A rotor, row by row in Fourier space

(a) A particle on a ring has H = (p − 1/2)² + V on 2π-periodic functions, with p = −i d/dθ and V = −6 cos θ − (1/2) cos 2θ. Enclose its lowest energy E₀.
(b) As in (a), with V = −6 cos θ − cos 2θ.

Bounds are rounded outwards (lower ones down, upper ones up). Gaps and percentages come from the rounded numbers as printed.

(a) On e^(inθ), H has the diagonal dₙ = (n − 1/2)², with −3 at distance 1 and −1/4 at distance 2. For weights wₙ > 0, 2|ab| ≤ ta² + b²/t with t = wₘ/wₙ on each link shows that H ≥ E if (dₙ − E)wₙ ≥ Σ|Hₙₘ|wₘ, summed over m ≠ n, in every row. Start from w = 1 and raise the weights to the least integers that work.

For E = −5 the weights are 2, 3, 3, 2 at n = −1, …, 2, and by symmetry half the rows suffice:
  n = 1: (21/4)·3 = 63/4 ≥ 3(3 + 2) + (1/4)(2 + 1) = 63/4
  n = 2: (29/4)·2 = 29/2 ≥ 3(3 + 1) + (1/4)(3 + 1) = 13
Further out w = 1, the left side is at least 45/4 and the right at most 10. So E₀ ≥ −5.

For E = −14/3 the weights are 3, 8, 14, 14, 8, 3 at n = −2, …, 3, and by symmetry half the rows suffice:
  n = 1: (59/12)·14 = 413/6 ≥ 3(14 + 8) + (1/4)(8 + 3) = 275/4
  n = 2: (83/12)·8 = 166/3 ≥ 3(14 + 3) + (1/4)(14 + 1) = 219/4
  n = 3: (131/12)·3 = 131/4 ≥ 3(8 + 1) + (1/4)(14 + 1) = 123/4
Further out w = 1, the left side is at least 203/12 and the right at most 57/4. So E₀ ≥ −14/3 > −4.667.

The amplitudes 1, 3, 8, 14, 14, 8, 3, 1 from n = −3 give E₀ ≤ [49/4 + 225/4 + 144 + 49 + 49 + 144 + 225/4 + 49/4 − 6(3 + 24 + 112 + 196 + 112 + 24 + 3) − (1/2)(8 + 42 + 112 + 112 + 42 + 8)]/(1 + 9 + 64 + 196 + 196 + 64 + 9 + 1) = −2483/540 < −4.598.

So −4.667 ≤ E₀ ≤ −4.598, a gap of 3.7% of the zero-point energy (1.89). Numerically (uncertified) E₀ ≈ −4.6109. On the same scale the lower bounds −5.000 and −4.667 miss it by 21% and 3.0%, and the upper by 0.68%.

(b) On e^(inθ), H has the diagonal dₙ = (n − 1/2)², with −3 at distance 1 and −1/2 at distance 2.

For E = −16/3 the weights are 2, 3, 3, 2 at n = −1, …, 2, and by symmetry half the rows suffice:
  n = 1: (67/12)·3 = 67/4 ≥ 3(3 + 2) + (1/2)(2 + 1) = 33/2
  n = 2: (91/12)·2 = 91/6 ≥ 3(3 + 1) + (1/2)(3 + 1) = 14
Further out w = 1, the left side is at least 139/12 and the right at most 11. So E₀ ≥ −16/3 > −5.334.

For E = −79/16 the weights are 3, 9, 23, 39, 39, 23, 9, 3 at n = −3, …, 4, and by symmetry half the rows suffice:
  n = 1: (83/16)·39 = 3237/16 ≥ 3(39 + 23) + (1/2)(23 + 9) = 202
  n = 2: (115/16)·23 = 2645/16 ≥ 3(39 + 9) + (1/2)(39 + 3) = 165
  n = 3: (179/16)·9 = 1611/16 ≥ 3(23 + 3) + (1/2)(39 + 1) = 98
  n = 4: (275/16)·3 = 825/16 ≥ 3(9 + 1) + (1/2)(23 + 1) = 42
Further out w = 1, the left side is at least 403/16 and the right at most 17. So E₀ ≥ −79/16 > −4.938.

The amplitudes 1, 3, 7, 12, 12, 7, 3, 1 from n = −3 give E₀ ≤ [49/4 + 225/4 + 441/4 + 36 + 36 + 441/4 + 225/4 + 49/4 − 6(3 + 21 + 84 + 144 + 84 + 21 + 3) − (7 + 36 + 84 + 84 + 36 + 7)]/(1 + 9 + 49 + 144 + 144 + 49 + 9 + 1) = −567/116 < −4.887.

So −4.938 ≤ E₀ ≤ −4.887, a gap of 2.4% of the zero-point energy (2.10). Numerically (uncertified) E₀ ≈ −4.9049. On the same scale the lower bounds −5.334 and −4.938 miss it by 20% and 1.6%, and the upper by 0.85%.